Barta's bound for the XXZ model on a strip of 6 edge-sharing triangles

For 8 spins 1/2, H = Σ (−SᵢˣSⱼˣ − SᵢʸSⱼʸ + 0.5 SᵢᶻSⱼᶻ) over 13 bonds: 1–2, 1–3, 2–3, 2–4, 3–4, 3–5, 4–5, 4–6, 5–6, 5–7, 6–7, 6–8, 7–8. Bound the lowest energy E with total Sᶻ = 0, and the step from E to the lowest energy with Sᶻ = 1.

Bounds are rounded outwards (lower ones down, upper ones up) unless marked “about”, and the stars' minima are rounded down. Errors and the step's range come from the printed bounds.

Every exchange element is −1/2, though the graph has odd loops, so E ≥ min Hψ/ψ for any ψ > 0 on the 70 configurations with 4 spins down. If a counts antiparallel bonds, ψ = 1 has Hψ/ψ = 1.625 − 0.75a. As a is at most 10 and averages 13×2×4×4/(8×7) = 52/7, −5.875 ≤ E ≤ −3.946.

Take ψ = tᵃ with t = 1.19. Exchanging an antiparallel bond's spins adds −½t^(the change in a) to the diagonal energy. The worst configuration at each a:
a | configurations | down spins of the worst | Hψ/ψ
10 | 2 | {2,3,6,7} | −0.875 − ½(4t⁻¹ + 6t⁻²) ≥ −4.675
9 | 14 | {1,4,6,7} | −0.625 − ½(4 + 4t⁻¹ + t⁻²) ≥ −4.659
8 | 22 | {1,4,5,6} | −0.375 − ½(t² + 3t + 2 + t⁻¹ + t⁻²) ≥ −4.642
7 | 18 | {1,3,5,7} | −0.125 − ½(3t² + 4t) ≥ −4.630
6 | 6 | {3,4,5,6} | 0.125 − ½(2t³ + 2t² + 2t) ≥ −4.167
5 | 6 | {2,3,4,5} | 0.375 − ½(t⁴ + t³ + 2t² + t) ≥ −3.482
3 | 2 | {1,2,3,4} | 0.875 − ½(2t⁴ + t²) ≥ −1.839
So E ≥ −4.675. Raising t worsens the row a = 8, and lowering it a = 10. Numerically, those values of a hold 37% and 8.9% of the true state's weight.

For comparison, a star of d bonds with Sᶻ = m has its lowest level at −Δ/4 − ½√((d+1)²/4 + (Δ² − 1)m²) if |m| ≤ (d − 1)/2, where Δ = 0.5 is the zz coupling. Its polarized states, at Δd/4, lie higher. H is half the sum of the stars of 2, 3 and 4 bonds around every site, with the minima −0.125 − ½√(1.5² − 0.75×0.5²), −0.125 − 4/4 and −0.125 − ½√(2.5² − 0.75×0.5²), so E ≥ ½(−2×0.844 − 2×1.125 − 4×1.357) = −4.683.

The eigenvector certifies −4.35358 ≤ E ≤ −4.35357. Barta's and Rayleigh's bounds, each optimized, with parameters counted after symmetry and errors relative to that upper end:
  tᵃ (1 parameter): −4.654 (6.9%) and −4.295 (1.3%)
  a factor per bond (7 parameters): −4.498 (3.3%) and −4.340 (0.31%)
  + pairs at distance 2 (11 parameters): −4.389 (0.81%) and −4.35318 (0.0090%)
  + all pairs (12 parameters): −4.388 (0.79%) and −4.35319 (0.0087%)
Rayleigh's best t is about 1.289, and at its unrounded value Barta's bound is about −5.2.

With 3 spins down, such functions give [−4.032, −3.99967]. So by them alone the step lies between −4.032 + 4.35319 = 0.32119 and −3.99967 + 4.388 = 0.38833. That sector's eigenvector certifies [−3.99997, −3.99996], and the two eigenvectors narrow the difference to [0.3536, 0.35362].